Bounds on the charge gap of a C₁₃H₁₃ radical with one hexagon in the Hubbard model

The molecule is C₁₃H₁₃, with the SMILES [CH2]C(=C)C1=CC(C=C)=CC(=C)C1=C. Its 13 carbons, numbered in that order, have one π orbital each, and the 13 bonds are 1–2–3, 4–5–6–7–8, 9–10–11, 12–13, 2–4, 4–12, 6–9 and 10–12. The Hamiltonian is H = −t Σ hᵢⱼ + U Σ nᵢ↑nᵢ↓, where hᵢⱼ = Σσ (c†ᵢσ cⱼσ + h.c.) hops along a bond. Here t = 1 and U = 8, so energies are in units of t.

E(N) is the lowest energy of this finite lattice model with N π electrons and any spin. We bound Δ = E(14) + E(12) − 2E(13), the model's ionization energy less its electron affinity.

Bounds are rounded outwards (lower ones down, upper ones up). Differences and percentages come from the printed numbers.

The Hückel levels are ±2.3631, ±1.7692, ±1.6025, ±1, ±0.8058, ±0.2620 and 0, so 13 free electrons leave an open shell, with one in the orbital at 0. Atom by atom, the frontier orbital is (0.71, 0, −0.71, 0, 0, 0, 0, 0, 0, 0, 0, 0, 0) at 0. The graph is bipartite, so particle–hole symmetry gives E(14) = E(12) + 8.

energy | N = 12 | N = 13 | N = 14 | second difference
free electrons | −15.6052 | −15.6052 | −15.6052 | 0.0000
least interaction energy | 0 | 0 | 8 | 8
best determinant found (upper bounds) | −4.238 | −3.180 | 3.762 | 5.884
matrix-product state (upper bounds) | −5.842 | −4.133 | 2.158 | 4.582

To prove Δ > 0, lower bounds on E(12) and E(14) must add up to more than 2×(−4.133) = −8.266. For each N we minimize ⟨H⟩ over moments for which ⟨A†B⟩ is a positive semidefinite matrix and ⟨A†(Σnᵢ − N)⟩ = 0, averaging over the symmetry (1↔3), and verify the dual solution in interval arithmetic. For N = 13 every multiplet has a member with total Sᶻ = ½, so that is fixed too. Rung 0 draws A and B from 1, cᵢσ, nᵢ, nᵢ↑nᵢ↓, cᵢ↑cᵢ↓ and the spins Sᵢ, and each later rung adds a family, all together with adjoints, spin-rotated images and i ↔ j.

rung | added | most moments | seconds | E(12) ≥ | E(13) ≥ | E(14) ≥ | Δ ≥ | Δ ≤
0 | – | 559 | 0.7 | −15.606 | −15.606 | −7.606 | −14.946 | 27.528
1 | nᵢ↓cᵢ↑ on the 13 atoms | 759 | 1.0 | −7.779 | −5.398 | 0.221 | 0.708 | 7.112
2 | Sᶻᵢcⱼ↑ + S⁻ᵢcⱼ↓ on the 13 bonds | 1527 | 5.8 | −6.860 | −4.679 | 1.140 | 2.546 | 5.674
3 | Sᶻᵢcₖ↑ + S⁻ᵢcₖ↓ on the 18 pairs i, k two bonds apart | 3414 | 44 | −6.572 | −4.356 | 1.428 | 3.122 | 5.028
4 | Sᵢ×Sⱼ on the 13 bonds | 3636 | 47 | −6.571 | −4.347 | 1.429 | 3.124 | 5.010

Rung 1 is the first to prove Δ > 0. By the last, 13 electrons are favoured over both 12 and 14 for every chemical potential between −4.133 + 6.571 = 2.438 and 1.429 + 4.133 = 5.562. Rung 2 shows that the determinants' 5.884 is too high. The last brackets on the three energies are 0.729, 0.214 and 0.729 wide, which makes that on Δ 1.886 wide, or 41% of the trial states' |Δ|.

Rung 2 gives these bounds when it is told less about the sector.

rung 2 with | E(12) ≥ | E(13) ≥ | E(14) ≥ | Δ ≥ | Δ ≤
no condition on Sᶻ | −6.860 | −4.721 | 1.140 | 2.546 | 5.758
only ⟨Σnᵢ⟩ = N | −6.860 | −4.721 | 1.140 | 2.546 | 5.758

These are some of the last rung's uncertified moments, with the symmetry-averaged trial states' in brackets.

moment | N = 12 | N = 13 | N = 14
⟨n₁⟩ | 0.960 (0.980) | 1.000 (1.000) | 1.040 (1.020)
⟨n₂⟩ | 0.915 (0.939) | 1.000 (1.000) | 1.085 (1.061)
⟨n₄⟩ | 0.870 (0.840) | 1.000 (1.000) | 1.129 (1.160)
⟨n₅⟩ | 0.904 (0.878) | 1.000 (1.000) | 1.095 (1.122)
⟨n₆⟩ | 0.881 (0.860) | 1.000 (1.000) | 1.119 (1.141)
⟨n₇⟩ | 0.946 (0.957) | 1.000 (1.000) | 1.054 (1.043)
⟨n₈⟩ | 0.973 (0.979) | 1.000 (1.000) | 1.027 (1.021)
Σ⟨nᵢ↑nᵢ↓⟩ | 0.370 (0.390) | 0.485 (0.463) | 1.370 (1.390)

For other values of U rung 2 gives:

U | E(12) | E(13) | E(14) | Δ ≥ | trial Δ | Δ ≤
1 | [−13.198, −12.964] | [−12.860, −12.758] | [−12.198, −12.008] | 0.120 | 0.544 | 0.748
2 | [−11.469, −11.053] | [−10.710, −10.451] | [−9.469, −9.053] | −0.036 | 0.796 | 1.314
4 | [−9.156, −8.399] | [−7.718, −7.215] | [−5.156, −4.399] | 0.118 | 1.632 | 2.638
16 | [−5.195, −4.154] | [−2.504, −2.153] | [10.805, 11.847] | 9.916 | 11.999 | 12.701